Dicke model of 10 + 4 qubits with a diamagnetic term and a direct dipole coupling

Qubits with Pauli matrices X, Y, Z form groups of N = 10 and 4, and Σₛ sums over group s. They couple to an untruncated mode through q = a + a† and yₛ = ΣₛXᵢ/√Nₛ. In units of a's quantum,
H = a†a + 0.5Σ₁Zᵢ + 2Σ₂Zᵢ + 0.25q² + 0.3qy₁ + 0.5qy₂ − 0.25y₁².
Enclose the ground energy E over all spin sectors, and ⟨q²⟩.

Bounds are rounded outwards (lower ones down, upper ones up), and product states' energies are rounded up. Gaps come from the printed numbers.

With |A|² = A†A, a†a = |a − a†|²/4 + q²/4 − 1/2, so the commuting coordinates x = (q, y₁, y₂) have the potential xᵀKx/4, with K = [2, 0.6, 1; 0.6, −1, 0; 1, 0, 0]. The qubits' splittings are Δ = 1, 4. If each group were an oscillator (Holstein–Primakoff), the squared frequencies would be the eigenvalues of diag(1, 1, 4)(K + diag(0, 1, 4)), so z³ − 18z² + 27.64z + 5.76 = 0 and z ≈ −0.186, 1.91, 16.3. A negative root means that ⟨X⟩ = 0 is unstable at large N, so there is no estimate. A product state with ⟨X⟩ = 0.427, 0.058, and each mode in its best Gaussian state, gives E ≤ −13.068. Ritz's method on 1705 permutation-symmetric states about ⟨X⟩ = 0 gives E ≤ −13.269, a gain of C ≈ 0.201.

From below, subtract |A|²/4 for one operator A on each mode and each qubit, as if the ground state were a Gaussian in x.
For a: A = (a − a†) + 1.324q + 0.374y₁ + 0.189y₂. Its commutator leaves (1.324 − 1)/2 = 0.162.
For a qubit of group 1: A = −icY + 1.13(X − y₁/√10) + (0.32q + 0.365y₁ − 0.014y₂)/√10. Its own X has the weight 1.13 + (0.365 − 1.13)/10 = 1.0535, so c = 1/1.0535 ≈ 0.94922 makes the commutator supply 0.5Z. In the sum over the group, Σ(X − y/√N)² = N − y² and its cross terms cancel, so the group costs 10(c² + 1.13²)/4 ≤ 5.445.
For a qubit of group 2: A = −icY + 2.008(X − y₂/√4) + (0.376q − 0.032y₁ + 1.998y₂)/√4. Its own X has the weight 2.008 + (1.998 − 2.008)/4 = 2.0055, so c = 4/2.0055 ≈ 1.9945, and the cost is 4(c² + 2.008²)/4 ≤ 8.011.
Let W's rows be the linear forms in x that end each A. What is left of K is
K + diag(0, 1.13², 2.008²) − WᵀW = [0.003248, 0.000056, 0.002996; 0.000056, 0.002775, −0.00164; 0.002996, −0.00164, 0.004143].
That is positive semidefinite, with the nonzero pivots 0.0032, 0.0028, 3.5e-4, so E ≥ 0.162 − 5.445 − 8.011 = −13.294.

With more digits, and with parts of W left out:
restriction | lower bound | gap/C | time
no x in the mode's A (adiabatic) | −13.855 | 2.9 | 10 ms
W diagonal | −14.224 | 4.8 | 10 ms
no q in the qubits' A | −13.407 | 0.69 | 10 ms
no y in the mode's A | −13.498 | 1.1 | 10 ms
no restriction | −13.290 | 0.10 | 10 ms

Re-optimized squares give H + 0.05q² ≥ −13.24 and H − 0.05q² ≥ −13.346. Subtracting E ≤ −13.269 and dividing shows 0.58 ≤ ⟨q²⟩ ≤ 1.54 in the ground state, where a's vacuum has 1.

With one thing changed, and C taken afresh in each row:
change | product state's ⟨X⟩ | its energy | oscillator estimate | E | gap/C
mode–qubit couplings × 0.25 | 0, 0 | −13.0428 | unstable | [−13.1525, −13.1475] | 0.048
× 0.5 | 0, 0 | −13.0428 | unstable | [−13.1746, −13.1680] | 0.053
× 0.75 | 0.133, 0.01 | −13.043 | unstable | [−13.217, −13.205] | 0.074
× 1.5 | 0.727, 0.257 | −13.404 | unstable | [−13.680, −13.583] | 0.54
× 2 | 0.881, 0.577 | −14.680 | unstable | [−14.961, −14.791] | 1.5
each N × 4 | 0.532, 0.072 | −52.319 | unstable | [−52.570, −52.474] | 0.62
each N × 20 | 0.553, 0.075 | −261.719 | unstable | [−261.975, −261.829] | 1.3